A Delsarte–Yudin test of the shortest vectors of the Coxeter–Todd lattice as a ground state of 1/(r² + 1)² on S¹¹

N = 756 classical particles lie on the unit sphere in ℝ¹², and r is the chord between two. The energy E sums 1/(r² + 1)² over all 285390 pairs, and E₀ is its minimum. The candidate is the 756 shortest vectors of the Coxeter–Todd lattice, normalized, which are known to form a spherical 5-design.

Bounds are rounded outwards (lower ones down, upper ones up). Unlike other decimals, differences from a bound (also as percentages) use its printed value.

The lattice is integral with minimal norm 4, so the inner products are ±1, ±1/2 (a each), ±1/4 (b each) and 0. The design property gives 2 + a/2 + b/8 = 63 and 2 + a/8 + b/128 = 27/2, so a = 82 and b = 160.

With t = x·y = 1 − r²/2, a pair has f(t) = 1/(3 − 2t)². The zonal polynomials of S¹¹ are P₁ = t, P₂ = (12t² − 1)/11, P₃ = (14t³ − 3t)/11, P₄ = (224t⁴ − 84t² + 3)/143, P₅ = (288t⁵ − 160t³ + 15t)/143, P₆ = (384t⁶ − 288t⁴ + 48t² − 1)/143, P₇ = (528t⁷ − 504t⁵ + 126t³ − 7t)/143, … Decimals are calculated from unrounded values, and then rounded.
t | partners n | f | P₂ | P₃ | P₄ | P₅
−1 | 1 | 1/25 | 1 | −1 | 1 | −1
−1/2 | 82 | 1/16 | 2/11 | −1/44 | −4/143 | 7/286
−1/4 | 160 | 4/49 | −1/44 | 17/352 | −1/104 | −49/4576
0 | 270 | 1/9 | −1/11 | 0 | 3/143 | 0
1/4 | 160 | 4/25 | −1/44 | −17/352 | −1/104 | 49/4576
1/2 | 82 | 1/4 | 2/11 | 1/44 | −4/143 | −7/286
So E/N = ½ Σ n f = 924397/19600. The candidate's structure factors S_k = 1 + Σ n P_k are S₁ = 0, S₂ = 0, S₃ = 0, S₄ = 0, S₅ = 0, S₆ = 162/143, S₇ = 0, S₈ = 4725/1768, so it's a 5-design. Any configuration's S_k are sums of squares, and for h = Σ c_k P_k,
2E/N = 756c₀ − h(1) + Σ n (f − h) + Σ_(k≥1) c_k S_k.
A bound needs h ≤ f and c₁, c₂, … ≥ 0.

In an ideal 7-design, the 755 partners would have Σt = −1, Σt² = 62, Σt³ = −1, Σt⁴ = 25/2, Σt⁵ = −1, Σt⁶ = 103/32, Σt⁷ = −1. Gauss quadrature puts them at the roots of 2512t⁴ + 2288t³ − 513t² − 429t + 3, that is at −0.9318, −0.4228, 0.0069, 0.4369, with weights 1.76, 169.07, 425.85, 158.33. Let h touch f nearby. The divided differences of f at −9/10, −9/10, −3/7, −3/7, 0, 0, 4/9, 4/9 start, order by order, with 25/576, 125/3456, 12775/419904, 0.02182598, 0.01973702, 0.01661559, 0.02039589, 0.02373224.
Newton's products expand as
t + 9/10 = 9/10 + P₁
(t + 9/10)² = 67/75 + (9/5) P₁ + (11/12) P₂
(t + 9/10)²(t + 3/7) = 373/700 + (1257/700) P₁ + (143/70) P₂ + (11/14) P₃
(t + 9/10)²(t + 3/7)² = 7409/19600 + (279/175) P₁ + (104621/39200) P₂ + (1023/490) P₃ + (143/224) P₄
(t + 9/10)²(t + 3/7)²t = 93/700 + (208347/274400) P₁ + (72633/39200) P₂ + (1499971/617400) P₃ + (13299/7840) P₄ + (143/288) P₅
(t + 9/10)²(t + 3/7)²t² = 69449/1097600 + (109089/274400) P₁ + (135421/117600) P₂ + (202213/102900) P₃ + (287859/137200) P₄ + (4433/3360) P₅ + (143/384) P₆
(t + 9/10)²(t + 3/7)²t²(t − 4/9) = 49471/9878400 + (168223/3292800) P₁ + (936023/4233600) P₂ + (2148113/3704400) P₃ + (3273127/3292800) P₄ + (4856111/4233600) P₅ + (99671/120960) P₆ + (13/48) P₇
So h = 0.1258411 + 0.183528 P₁ + 0.1846723 P₂ + 0.1525653 P₃ + 0.1071681 P₄ + 0.06238117 P₅ + 0.0271507 P₆ + 0.006427481 P₇. The slack f − h = (1225/540022788)(t + 9/10)²(t + 3/7)²t²(t − 4/9)²(17745 − 10462t)/(3/2 − t)² is nonnegative on [−1, 1). Hence E₀/N ≥ (756c₀ − h(1))/2 ≈ (756 × 0.1258411 − 0.849734)/2, and
47.1430 ≤ E₀/N ≤ 47.1632.

These bounds differ by 0.0202, which is 5.5% of the 0.368 saved over random positions. Of the slack, 0.2% comes from t = −1, 0.5% from t = −1/2, 2.4% from t = −1/4, 12.6% from t = 1/4, 7.6% from t = 1/2 and 76.7% from S₆.

Lower degrees give 41.8 (degree 1, contacts at −0.001), 44.4 (degree 2, contacts at −1, 0.081), 46.68 (degree 3, contacts at −0.294, 0.279), 46.95 (degree 4, contacts at −1, −0.215, 0.332), 47.128 (degree 5, contacts at −0.483, −0.035, 0.419) and 47.142 (degree 6).